Rydberg blockade on a 16-site fragment of the face-centred cubic lattice, at detuning Δ = 1

Among 16 atoms, the blockaded pairs are 1–3, 1–5, 1–6, 2–4, 2–6, 2–7, 3–5, 3–6, 4–6, 4–9, 6–7, 6–9, 7–8, 7–9, 7–10, 8–10, 8–11, 8–13, 9–10, 10–11, 10–15, 11–13, 11–14, 11–15, 11–16, 12–14, 12–16, 13–15, 14–16. No such pair may be doubly excited. In units of half the Rabi frequency, H = −Σ σˣᵢ − Δk on the allowed configurations, where k counts excited atoms and Δ = 1. Bound the lowest energy E₀.

Bounds, including those on Hψ/ψ, ⟨k⟩ and the cliques' levels, are rounded outwards (lower ones down, upper ones up). Widths come from the printed bounds.

Keeping the blockade only inside the cliques {1,3,5}, {2,4,6}, {7,9,10}, {8}, {11,13,15}, {12,14,16} enlarges the space, which can only lower the energy. Each clique is then a superatom whose drive grows as √size, with lowest level −(1 + √(1 + 4×3))/2 > −2.303 and −(1 + √(1 + 4×1))/2 > −1.619, so E₀ ≥ −5×2.303 − 1.619 = −13.134.

Off-diagonal elements are ≤ 0, so E₀ ≥ min Hψ/ψ for any ψ > 0 (Barta). The N(k) configurations with k excitations leave at most F(k) atoms free to be excited. Take ψ = 0.8ᵏ. Then Hψ/ψ (last column) is lowest for an excited set that leaves the most free:
k | N | such a set | its free atoms | F | −k/0.8 − k − 0.8F ≥
0 | 1 | {} | {1…16} | 16 | −12.8
1 | 16 | {5} | {2,4,6…16} | 13 | −12.65
2 | 91 | {2,9} | {1,3,5,8,11…16} | 10 | −12.5
3 | 228 | {1,2,9} | {8,11…16} | 7 | −12.35
4 | 255 | {2,8,9,15} | {1,3,5,12,14,16} | 6 | −13.8
5 | 108 | {1,2,8,9,15} | {12,14,16} | 3 | −13.65
6 | 9 | {1,2,8,9,12,15} | {} | 0 | −13.5
So this ψ gives E₀ ≥ −13.80. From above, ψ = 0.85ᵏ weights the rows by N×0.7225ᵏ ≈ 1, 11.6, 47.5, 86.0, 69.5, 21.3, 1.28. The unrounded weights give ⟨k⟩ ≥ 3.177, so E₀ ≤ −(1 + 2/0.85)⟨k⟩ ≤ −10.65.

Now let ψ be any function of k. Barta gives E₀ ≥ −13.26 if every ratio r(k) = ψ(k+1)/ψ(k) has F(k)r(k) ≤ 13.26 − k − k/r(k−1). Rounding each down:
  r(0) = 13.26/16 → 0.8287
  r(1) = (13.26 − 1 − 1/0.8287)/13 → 0.8502
  r(2) = (13.26 − 2 − 2/0.8502)/10 → 0.8907
  r(3) = (13.26 − 3 − 3/0.8907)/7 → 0.9845
  r(4) = (13.26 − 4 − 4/0.9845)/6 → 0.8661
  r(5) = (13.26 − 5 − 5/0.8661)/3 → 0.8289
and finally 13.26 − 6 − 6/0.8289 ≈ 0.021 ≥ 0. This is a tridiagonal eigenproblem with squared off-diagonals (k+1)F(k) = 16, 26, 30, 28, 30, 18. Rayleigh's upper bound replaces F(k) by its mean (k+1)N(k+1)/N(k), giving 16, 2²×91/16 ≈ 22.8, 3²×228/91 ≈ 22.5, 4²×255/228 ≈ 17.9, 5²×108/255 ≈ 10.6, 6²×9/108 ≈ 3.00.

Or each excited atom brings its own factor:
atoms | neighbours | factor | true occupation ≈
5, 12 | 5: {1,3} | 0.77 | 0.23
1, 3, 14, 16 | 1: {3,5,6} | 0.77 | 0.20
2, 15 | 2: {4,6,7} | 1.04 | 0.62
4, 13 | 4: {2,6,9} | 0.62 | 0.05
8, 9 | 8: {7,10,11,13} | 1.04 | 0.60
7, 10 | 7: {2,6,8,9,10} | 0.62 | 0.02
6, 11 | 6: {1,2,3,4,7,9} | 0.62 | 0.01
Of the 708 configurations, none is worse than the first of these three:
  none excited, all free: −6×0.77 − 4×1.04 − 6×0.62 ≥ −12.500
  {5} excited, {2,4,6…16} free: −1 − 1/0.77 − 4×1.04 − 6×0.62 − 3×0.77 ≥ −12.489
  {5,12} excited, {2,4,6…11,13,15} free: −2 − 2/0.77 − 4×1.04 − 6×0.62 ≥ −12.478
So E₀ ≥ −12.500, against −13.80 with one factor.

Barta's and Rayleigh's bounds, each optimized separately, with parameters counted after symmetry and widths relative to the 5.2442 that driving provably gains below −6:
  ψ(k), from the two tridiagonal eigenvalues (6 parameters): [−13.2575, −10.6960], 49%
  a factor per excited atom (7 parameters): [−12.4616, −11.2144], 24%
  × a function of k (12 parameters): [−12.1916, −11.2179], 19%
  × a factor per free atom (18 parameters, 0.1 s): [−11.3626, −11.2412], 2.3%
  × second-neighbour pair factors (27 parameters, 0.1 s): [−11.3132, −11.2422], 1.4%
  eigenvector (all 708 configurations): [−11.2443, −11.2442]

Eigenvectors also give E₀ ≥ −10.3341 at Δ = 0.75 and −12.2519 at 1.25. By concavity in Δ, the ground state's ⟨k⟩ lies between 4(11.2442 − 10.3341) = 3.6404 and 4(12.2519 − 11.2442) = 4.0308.